Two strictly correlated dipoles in a dome-shaped dot with a power-law core

In the continuous plane, two dipoles have a density ρ that is the sum of a part ∝ (1 + r²/4)⁻⁵, holding 1.2, and a part ∝ (1 − r²/36)² for r < 6, holding 0.8. Pairs at distance d repel with w = 1/d³. V is the least mean repulsion of any plan, a joint distribution of the two positions with density ρ.

Bounds on the repulsion are rounded outwards (lower ones down, upper ones up). Gaps come from the printed numbers.

The distance is at most r₁ + r₂, with equality on opposite sides of the centre. Its mean is therefore at most ∫rρ ≈ 1.2·0.9817 + 0.8·(96/35) ≈ 3.372, and as w is falling and convex, V ≥ w(∫rρ) ≥ 0.0260. Convexity also makes it best to match small radii with large ones, since swapping partners brings two distances closer together whenever one pair has both larger radii. With N(r) the mean number within r, the optimal plan has N(r₁) = t and N(r₂) = 2 − t, for t uniform in (0, 1). The two radii meet at r = 1.28.

To bound its energy, cut t into K equal slices. Since w is convex, a pair's mean repulsion in a slice is at least w at its mean distance (Jensen), and at most the chord of w there, drawn across all distances that the positions' ranges allow (w at the least, if they are unbounded). For K = 5, with the chords from unrounded radii:
t | inner radius | outer radius | mean distance | repulsion ≥ | ≤
0 to 0.2 | 0 to 0.418 | 3.67 to ∞ | 0.273 + 4.34 | 0.0101 | 0.0203
0.2 to 0.4 | 0.418 to 0.626 | 2.79 to 3.67 | 0.525 + 3.21 | 0.0191 | 0.0217
0.4 to 0.6 | 0.626 to 0.821 | 2.11 to 2.79 | 0.7230 + 2.435 | 0.0317 | 0.0356
0.6 to 0.8 | 0.821 to 1.03 | 1.61 to 2.11 | 0.9229 + 1.844 | 0.0472 | 0.0519
0.8 to 1 | 1.03 to 1.28 | 1.28 to 1.61 | 1.150 + 1.437 | 0.0577 | 0.0623

Averaging over the slices, with the last upper bound standing for V in gap/V:
K | V ≥ | V ≤ | gap/V | time
1 | 0.0260 | 0.4775 | 1348% | <0.01 s
2 | 0.0319 | 0.0743 | 127% | <0.01 s
5 | 0.03316 | 0.03836 | 16% | <0.01 s
20 | 0.03347 | 0.03382 | 1.0% | 0.03 s
100 | 0.0334960 | 0.0335146 | 0.056% | 0.1 s
500 | 0.03349695 | 0.03349854 | 0.0047% | 0.7 s

The dual certificate is the Kantorovich potential u, with u′(r) = w′(r + f), where f is the partner's radius, and u(∞) = 0. Then u(r₁) + u(r₂) − w(d) is greatest on the plan, where it equals 0.1383, so V = ∫ρu − 0.1383. Uncertified values:
r | N(r) | f | w(r + f) | u(r) | u(f)
0.089 | 0.010 | 5.27 | 0.0065 | 0.1381 | 0.0068
0.2 | 0.049 | 4.672 | 0.0086 | 0.1376 | 0.0094
0.36 | 0.152 | 3.923 | 0.0127 | 0.1365 | 0.0146
0.53 | 0.304 | 3.186 | 0.0195 | 0.1344 | 0.0234
0.67 | 0.445 | 2.623 | 0.0280 | 0.1316 | 0.0347
0.82 | 0.599 | 2.107 | 0.0399 | 0.1267 | 0.0515
0.97 | 0.746 | 1.729 | 0.0509 | 0.1193 | 0.0699
1.1 | 0.861 | 1.499 | 0.0570 | 0.1113 | 0.0840
1.4 | 1.080 | 1.172 | 0.0588 | 0.0906 | 0.1065
1.8 | 1.285 | 0.937 | 0.0488 | 0.0660 | 0.1211
2.8 | 1.601 | 0.624 | 0.0249 | 0.0306 | 0.1327
3.9 | 1.844 | 0.365 | 0.0129 | 0.0148 | 0.1364